Weighted clusters for the spin-1/2 Heisenberg model on a six-coordinated tetragonal net, J = (0.5, 0.4, 1)

Spins 1/2 sit on an infinite six-coordinated tetragonal net. Its 3D cell has four sites (A1 to A4), and A4(0,0,2) is A4 shifted by (0,0,2) cells. Each cell's twelve bonds form three symmetry classes:
class 1, J₁ = 0.5: A1–A2, A1–A4(0,0,2), A2–A3(0,0,−2), A3–A4(0,0,−1) (making chains)
class 2, J₂ = 0.4: A1–A3(1,0,0), A1–A3(1,0,1), A2–A4(0,1,0), A2–A4(0,1,−1) (making chains)
class 3, J₃ = 1: A1–A2(0,0,2), A1–A4, A2–A3, A3–A4(0,0,1) (making chains)
H = Σ J Sᵢ·Sⱼ counts each bond once, with ħ = 1. Bound the ground-state energy per site, e.

Bounds are rounded outwards (lower ones down, upper ones up). Unless stated otherwise, gaps and percentages come from the printed numbers.

Let c₁, c₂, c₃ be the means of ⟨S·S⟩ over each class. Then e = 0.5 c₁ + 0.4 c₂ + c₃. Adding angular momenta shows c₂ + 2c₃ ≥ −5/4 on a three-arm star (A1, A4, A3(1,0,0), A2(0,0,2)), 2c₁ + 2c₃ ≥ −3/2 on a four-arm star (A1, A2, A4, A2(0,0,2), A4(0,0,2)) and 2c₂ + 2c₃ ≥ −3/2 on a four-arm star (A1, A4, A3(1,0,0), A2(0,0,2), A3(1,0,1)). Multiplying by 0.1, 0.25 and 0.15 and summing gives e ≥ −0.7250.

Any state bounds e from above. These repeat a unit along the given cell vectors, perhaps with commuting or disjoint gates on top, so that interval arithmetic can evaluate them on the infinite lattice.
optimized unit | repeated by | e ≤
eight unentangled spins | (1,1,0) (1,−1,0) (0,0,1) | −0.475 + 10⁻⁶
eight spins with 24 commuting gates exp(−iθSᶻSᶻ), one a bond, in local axes | (1,1,0) (1,−1,0) (0,0,1) | −0.5806
two 12-site clusters | (1,1,0) (1,−1,0) (0,0,3) | −0.5526
two 12-site clusters joined by six 4-site gates | (1,1,0) (1,−1,0) (0,0,3) | −0.5735

For Anderson's cluster bound, spread one cell's total couplings, 2 for c₁, 1.6 for c₂ and 4 for c₃, over the matching terms in a cluster, to make an operator W. Averaged over its symmetry copies, ⟨W⟩ = 4e in the ground state, so e ≥ λ/4 for its lowest eigenvalue λ. The weights can be tuned, and other terms added with weights that cancel over equivalent places, since neither changes that average. These are five of 37 clusters tried with tuned weights, each the best trade-off of bound and simplicity in its size range, except IV, picked as a weaker contrast:
I, a class-1 bond with six of its ten neighbours: A1, A2, A3, A4, A1(0,0,−2), A2(0,0,2), A3(1,0,0), A4(0,1,0)
II, A1 with its six neighbours and three further sites: A1, A4, A2(0,0,2), A3, A3(0,0,1), A1(−1,0,0), A2, A4(0,0,2), A3(1,0,0), A3(1,0,1)
III, A1 with its six neighbours and five further sites: A1, A4, A2(0,0,2), A3, A3(0,0,1), A1(−1,0,0), A2, A4(0,0,2), A3(1,0,0), A3(1,0,1), A3(0,0,−1), A3(0,0,2)
IV, a square with eight of its 16 neighbours and one further site: A1, A2, A3, A2(0,0,2), A4, A4(0,0,1), A2(0,−1,1), A1(0,0,−2), A3(0,0,2), A4(0,0,−1), A4(0,0,2), A1(0,0,2), A3(0,0,−2)
V, A1 with its six neighbours and seven further sites: A1, A4, A2(0,0,2), A3, A3(0,0,1), A1(−1,0,0), A2, A4(0,0,2), A3(1,0,0), A3(1,0,1), A1(0,0,2), A1(0,0,−2), A3(0,0,−1), A3(0,0,2)

The table has certified lower bounds on e, with the number of free weights in brackets. The gap is from a row's best bound to the best trial state's energy, relative to that energy's magnitude, 0.5806.
cluster | sites | bonds by class | equal weights | tuned weights | added pair terms | added four-site terms | gap | seconds
I | 8 | 3+2+4 | −0.7614 | −0.7143 (2) | none free | none free | 23% | 0.1
II | 10 | 4+4+4 | −0.7422 | −0.6634 (3) | −0.6536 (8) | −0.6534 (26) | 13% | 0.6
III | 12 | 4+4+6 | −0.7423 | −0.6570 (4) | −0.6485 (14) | not run | 12% | 0.6
IV | 13 | 8+2+8 | −0.7872 | −0.7279 (6) | −0.7119 (19) | not run | 23% | 2
V | 14 | 6+4+8 | −0.7248 | −0.6526 (6) | −0.6438 (23) | not run | 11% | 4
On V, tuned weights close 50% of the gap from −0.7248 and added pair terms 6.1%. The 12 sites of III beat the 13 of IV by 0.0634.

Number the sites of V from 1 to 14. Each row's terms share its weight evenly.
for | terms | equal weight | mean in a ground state of that W | tuned weight
c₁ | 1–7, 1–8 | 2/3 | −0.220 | 1.8
c₁ | 2–5, 3–4 | 2/3 | −0.244 | 0.1
c₁ | 2–12, 3–11 | 2/3 | −0.269 | 0.1
c₂ | 1–9, 1–10 | 0.8 | −0.408 | 1.6
c₂ | 4–6, 5–6 | 0.8 | −0.442 | 0
c₃ | 1–2, 1–3 | 1 | −0.269 | 3.2
c₃ | 2–13, 3–14 | 1 | −0.554 | 0.4
c₃ | 4–7, 5–8 | 1 | −0.373 | 0.2
c₃ | 7–12, 8–11 | 1 | −0.534 | 0.2
Equal weights let c₃ be −0.554 on 2–13 but −0.269 on the equivalent 1–2. Tuning gives these two terms the weights 0.20 and 1.6, and both means become −0.399 in a mixture of the tuned W's lowest states. For total Sᶻ = 0, 1, 2, 3, 4, W's lowest levels are −2.6107, −2.6107, −2.5670, −2.4900, −2.3764, and no other sector goes below the least of them. With these rounded weights, interval Cholesky factorization proves W ≥ −2.6108, so e ≥ −0.6527. The table's −0.6526 comes from a separate certificate, with the weights tuned to seven decimals.

That optimum still tells apart operators that the lattice makes equivalent. Added terms equalize the sets (a), (b) and (c) in turn, each the best of up to four tried, using four of the 17 further free weights.
set | added terms | mean just before its turn | weight
(a) | S·S on 1–6 | −0.143 | 0.27
(a) | S·S on 4–9, 5–10 | −0.314 | −0.27
(b) | S·S on 1–4, 1–5 | 0.213 | −1.18
(b) | S·S on 2–7, 3–8 | 0.227 | 0.91
(b) | S·S on 11–14, 12–13 | 0.238 | 0.27
(c) | S·S on 2–4, 3–5 | −0.269 | −0.12
(c) | S·S on 7–13, 8–14 | −0.239 | 0.12
The nine earlier weights are now 1.83, −0.07, 0.24, 1.68, −0.08, 3.4, 0.35, 0.08, 0.17. With this rounding, W ≥ −2.5859, so e ≥ −0.6465, a gain of 0.0062. With unrounded weights, the three steps bring 71%, 21% and 8% of the gain. The table's −0.6438 comes from a separate certificate, with all 23 free weights tuned to seven decimals.

The best lower bound is the table's entry for V with added pair terms, whose certificate isn't printed. So −0.6438 ≤ e ≤ −0.5806, which is 0.1056 to 0.1688 below the unentangled state's −0.475. Quantum Monte Carlo on 896 sites at temperature 1/40 gives an uncertified −0.5924 ± 0.0001, 81% of the way from the lower bound to the upper.
uncertified mean | optimum of cluster V | best trial state | difference × coefficient in e
c₁ | −0.2788 | −0.2548 | 0.0120
c₂ | −0.2783 | −0.2409 | 0.0150
c₃ | −0.3930 | −0.3568 | 0.0362
The last column adds up to 0.0632, which is cluster V's gap.

Retuning cluster III, without added terms, at other values of J₁ gives these bounds, beside its uncertified means:
J₁ | e ≥ | c₁ | c₂ | c₃
−0.1 | −0.5671 | 0.17 | −0.28 | −0.44
0.1 | −0.5641 | −0.15 | −0.28 | −0.44
0.3 | −0.6044 | −0.24 | −0.27 | −0.42
0.7 | −0.7185 | −0.33 | −0.26 | −0.39
0.9 | −0.7871 | −0.36 | −0.25 | −0.37
1.3 | −0.9398 | −0.40 | −0.23 | −0.33
Used as a trial state at another J₁, the original ground state has energy e + (c₁)(J₁ − 0.5), which can't be below that row's bound. Since e ≤ −0.5806, J₁ = 1.3 gives c₁ ≥ (−0.9398 + 0.5806)/0.8 ≥ −0.449 and J₁ = 0.1 gives c₁ ≤ (−0.5641 + 0.5806)/(−0.4) ≤ −0.041.